Frustration among twelve commuting Pauli strings on five qubits

Each site has a spin ½ with Pauli matrices X, Y, Z, and a string is a product of these. Using the relations among its commuting terms, find the lowest eigenvalue E₀ of
  (a) H = X₂Y₃ − Z₄Z₅ + X₁Z₂X₃ − Y₁X₂Z₄ − Y₁X₂Z₅ − Y₁Y₃Z₅ − X₁X₄X₅ − X₁Y₄Y₅ − Z₁Y₂X₃Z₄ + Z₁X₂Y₄X₅ + Y₂Z₃X₄X₅ − Y₂Z₃Y₄Y₅
  (b) H = Y₂Y₃ − Z₄Z₅ − Y₁X₂Z₃ + Y₁Z₂X₃ + X₁Y₂Z₄ + X₁Y₂Z₅ − Y₁X₄X₅ − Y₁Y₄Y₅ − Z₁Y₂Y₄X₅ − Z₂X₃Y₄Y₅ + Y₂Y₃Z₄Z₅ − Z₂X₃X₄X₅
  (c) H = −3Y₂Y₃ − 2X₄Y₅ − X₁Z₂Z₃ + 2Y₁Y₂X₄ − Y₁Y₂Y₅ + 2Y₁Y₃Y₅ + X₁Z₄Z₅ − X₁Y₄X₅ − Z₁Z₂X₃X₄ − 2Z₁X₂Z₃Y₅ + 2Z₁Y₂Z₄X₅ + 2Z₁Y₃Z₄X₅
  (d) H = 2Y₂Y₃ − 3Z₄Z₅ + 3Z₁Z₂X₃ + 3Y₁Y₃Z₄ − 2Y₁Y₃Z₅ − Z₁X₄X₅ + Z₁Y₄Y₅ − 2X₁Z₂Z₃Z₄ + 3X₁Y₃X₄Y₅ − X₁Y₃Y₄X₅ − 2X₂Z₃X₄X₅ + 2Y₁Z₂Z₃Y₄X₅

(a) Give each string the sign that H favours: g₁ = −X₂Y₃, g₂ = Z₄Z₅, g₃ = −X₁Z₂X₃, g₄ = Y₁X₂Z₄, g₅ = Y₁X₂Z₅, g₆ = Y₁Y₃Z₅, g₇ = X₁X₄X₅, g₈ = X₁Y₄Y₅, g₉ = Z₁Y₂X₃Z₄, g₁₀ = −Z₁X₂Y₄X₅, g₁₁ = −Y₂Z₃X₄X₅, g₁₂ = Y₂Z₃Y₄Y₅. With the projectors uₖ = (1 − gₖ)/2,
  H = −12 + 2u₁ + 2u₂ + 2u₃ + 2u₄ + 2u₅ + 2u₆ + 2u₇ + 2u₈ + 2u₉ + 2u₁₀ + 2u₁₁ + 2u₁₂.

Where a product is −1, at least one factor is −1. Among the frustrated products are
  g₁g₅g₆ = (−Y₁Y₃Z₅)(Y₁Y₃Z₅) = −1, so u₁ + u₅ + u₆ ≥ 1
  g₂g₇g₈ = (−X₁Y₄Y₅)(X₁Y₄Y₅) = −1, so u₂ + u₇ + u₈ ≥ 1
With weights 2 and 2 they add up to 2u₁ + 2u₂ + 2u₅ + 2u₆ + 2u₇ + 2u₈ ≥ 4. No coefficient exceeds H's, so E₀ ≥ −12 + 4 = −8.

The strings g₁, g₂, g₃, g₄ and g₇ are independent, so some state has g₁ = g₇ = −1, g₂ = g₃ = g₄ = 1. In it
  g₅ = g₂g₄ = 1
  g₆ = −g₁g₂g₄ = 1
  g₈ = −g₂g₇ = 1
  g₉ = g₃g₄ = 1
  g₁₀ = −g₄g₇ = 1
  g₁₁ = g₁g₃g₇ = 1
  g₁₂ = g₁g₂g₃g₇ = 1
It pays for g₁ and g₇, and has energy −12 + 2 + 2 = −8. The bounds meet, so E₀ = −8.

(b) Let g₁ = −Y₂Y₃, g₂ = Z₄Z₅, g₃ = Y₁X₂Z₃, g₄ = −Y₁Z₂X₃, g₅ = −X₁Y₂Z₄, g₆ = −X₁Y₂Z₅, g₇ = Y₁X₄X₅, g₈ = Y₁Y₄Y₅, g₉ = Z₁Y₂Y₄X₅, g₁₀ = Z₂X₃Y₄Y₅, g₁₁ = −Y₂Y₃Z₄Z₅, g₁₂ = Z₂X₃X₄X₅. Then
  H = −12 + 2u₁ + 2u₂ + 2u₃ + 2u₄ + 2u₅ + 2u₆ + 2u₇ + 2u₈ + 2u₉ + 2u₁₀ + 2u₁₁ + 2u₁₂.

Among the frustrated products are
  g₂g₇g₈ = (−Y₁Y₄Y₅)(Y₁Y₄Y₅) = −1, so u₂ + u₇ + u₈ ≥ 1
  g₂g₁₀g₁₂ = (−Z₂X₃X₄X₅)(Z₂X₃X₄X₅) = −1, so u₂ + u₁₀ + u₁₂ ≥ 1
  g₄g₇g₁₂ = (−Z₂X₃X₄X₅)(Z₂X₃X₄X₅) = −1, so u₄ + u₇ + u₁₂ ≥ 1
  g₄g₈g₁₀ = (−Z₂X₃Y₄Y₅)(Z₂X₃Y₄Y₅) = −1, so u₄ + u₈ + u₁₀ ≥ 1
With weights 1, 1, 1 and 1 they add up to 2u₂ + 2u₄ + 2u₇ + 2u₈ + 2u₁₀ + 2u₁₂ ≥ 4, so E₀ ≥ −12 + 4 = −8.

The strings g₁, g₂, g₃, g₅ and g₇ are independent, so some state has g₁ = g₂ = g₃ = g₅ = g₇ = 1. In it
  g₄ = g₁g₃ = 1
  g₆ = g₂g₅ = 1
  g₈ = −g₂g₇ = −1
  g₉ = g₅g₇ = 1
  g₁₀ = g₁g₂g₃g₇ = 1
  g₁₁ = g₁g₂ = 1
  g₁₂ = −g₁g₃g₇ = −1
It pays for g₈ and g₁₂, and has energy −12 + 2 + 2 = −8. The bounds meet, so E₀ = −8.

(c) Let g₁ = Y₂Y₃, g₂ = X₄Y₅, g₃ = X₁Z₂Z₃, g₄ = −Y₁Y₂X₄, g₅ = Y₁Y₂Y₅, g₆ = −Y₁Y₃Y₅, g₇ = −X₁Z₄Z₅, g₈ = X₁Y₄X₅, g₉ = Z₁Z₂X₃X₄, g₁₀ = Z₁X₂Z₃Y₅, g₁₁ = −Z₁Y₂Z₄X₅, g₁₂ = −Z₁Y₃Z₄X₅. Then
  H = −20 + 6u₁ + 4u₂ + 2u₃ + 4u₄ + 2u₅ + 4u₆ + 2u₇ + 2u₈ + 2u₉ + 4u₁₀ + 4u₁₁ + 4u₁₂.

Among the frustrated products are
  g₂g₄g₅ = (−Y₁Y₂Y₅)(Y₁Y₂Y₅) = −1, so u₂ + u₄ + u₅ ≥ 1
  g₂g₇g₈ = (−X₁Y₄X₅)(X₁Y₄X₅) = −1, so u₂ + u₇ + u₈ ≥ 1
  g₁g₃g₆g₁₀ = (−X₁X₂X₃)(−Y₁Y₃Y₅)(Z₁X₂Z₃Y₅) = (−Z₁X₂Z₃Y₅)(Z₁X₂Z₃Y₅) = −1, so u₁ + u₃ + u₆ + u₁₀ ≥ 1
With weights 2, 2 and 2 they add up to 2u₁ + 4u₂ + 2u₃ + 2u₄ + 2u₅ + 2u₆ + 2u₇ + 2u₈ + 2u₁₀ ≥ 6, so E₀ ≥ −20 + 6 = −14.

The strings g₁, g₂, g₃, g₄ and g₇ are independent, so some state has g₁ = g₂ = g₄ = 1, g₃ = g₇ = −1. In it
  g₅ = −g₂g₄ = −1
  g₆ = g₁g₂g₄ = 1
  g₈ = −g₂g₇ = 1
  g₉ = −g₁g₃g₄ = 1
  g₁₀ = −g₂g₃g₄ = 1
  g₁₁ = −g₂g₄g₇ = 1
  g₁₂ = −g₁g₂g₄g₇ = 1
It pays for g₃, g₅ and g₇, and has energy −20 + 2 + 2 + 2 = −14. The bounds meet, so E₀ = −14.

(d) Let g₁ = −Y₂Y₃, g₂ = Z₄Z₅, g₃ = −Z₁Z₂X₃, g₄ = −Y₁Y₃Z₄, g₅ = Y₁Y₃Z₅, g₆ = Z₁X₄X₅, g₇ = −Z₁Y₄Y₅, g₈ = X₁Z₂Z₃Z₄, g₉ = −X₁Y₃X₄Y₅, g₁₀ = X₁Y₃Y₄X₅, g₁₁ = X₂Z₃X₄X₅, g₁₂ = −Y₁Z₂Z₃Y₄X₅. Then
  H = −25 + 4u₁ + 6u₂ + 6u₃ + 6u₄ + 4u₅ + 2u₆ + 2u₇ + 4u₈ + 6u₉ + 2u₁₀ + 4u₁₁ + 4u₁₂.

Among the frustrated products are
  g₂g₄g₅ = (−Y₁Y₃Z₅)(Y₁Y₃Z₅) = −1, so u₂ + u₄ + u₅ ≥ 1
  g₂g₉g₁₀ = (−X₁Y₃Y₄X₅)(X₁Y₃Y₄X₅) = −1, so u₂ + u₉ + u₁₀ ≥ 1
  g₄g₇g₉ = (X₁Y₃X₄Y₅)(−X₁Y₃X₄Y₅) = −1, so u₄ + u₇ + u₉ ≥ 1
  g₆g₈g₁₂ = (Y₁Z₂Z₃Y₄X₅)(−Y₁Z₂Z₃Y₄X₅) = −1, so u₆ + u₈ + u₁₂ ≥ 1
  g₁g₃g₈g₁₁g₁₂ = (Z₁X₂Z₃)(X₁Z₂Z₃Z₄)(X₂Z₃X₄X₅)(−Y₁Z₂Z₃Y₄X₅) = (Y₁Y₂Z₄)(X₂Z₃X₄X₅)(−Y₁Z₂Z₃Y₄X₅) = (Y₁Z₂Z₃Y₄X₅)(−Y₁Z₂Z₃Y₄X₅) = −1, so u₁ + u₃ + u₈ + u₁₁ + u₁₂ ≥ 1
With weights 4, 2, 2, 2 and 2 they add up to 2u₁ + 6u₂ + 2u₃ + 6u₄ + 4u₅ + 2u₆ + 2u₇ + 4u₈ + 4u₉ + 2u₁₀ + 2u₁₁ + 4u₁₂ ≥ 12, so E₀ ≥ −25 + 12 = −13.

The strings g₁, g₂, g₃, g₄ and g₆ are independent, so some state has g₁ = g₂ = g₃ = g₆ = 1, g₄ = −1. In it
  g₅ = −g₂g₄ = 1
  g₇ = g₂g₆ = 1
  g₈ = g₃g₄ = −1
  g₉ = −g₂g₄g₆ = 1
  g₁₀ = g₄g₆ = −1
  g₁₁ = g₁g₃g₆ = 1
  g₁₂ = −g₃g₄g₆ = 1
It pays for g₄, g₈ and g₁₀, and has energy −25 + 6 + 4 + 2 = −13. The bounds meet, so E₀ = −13.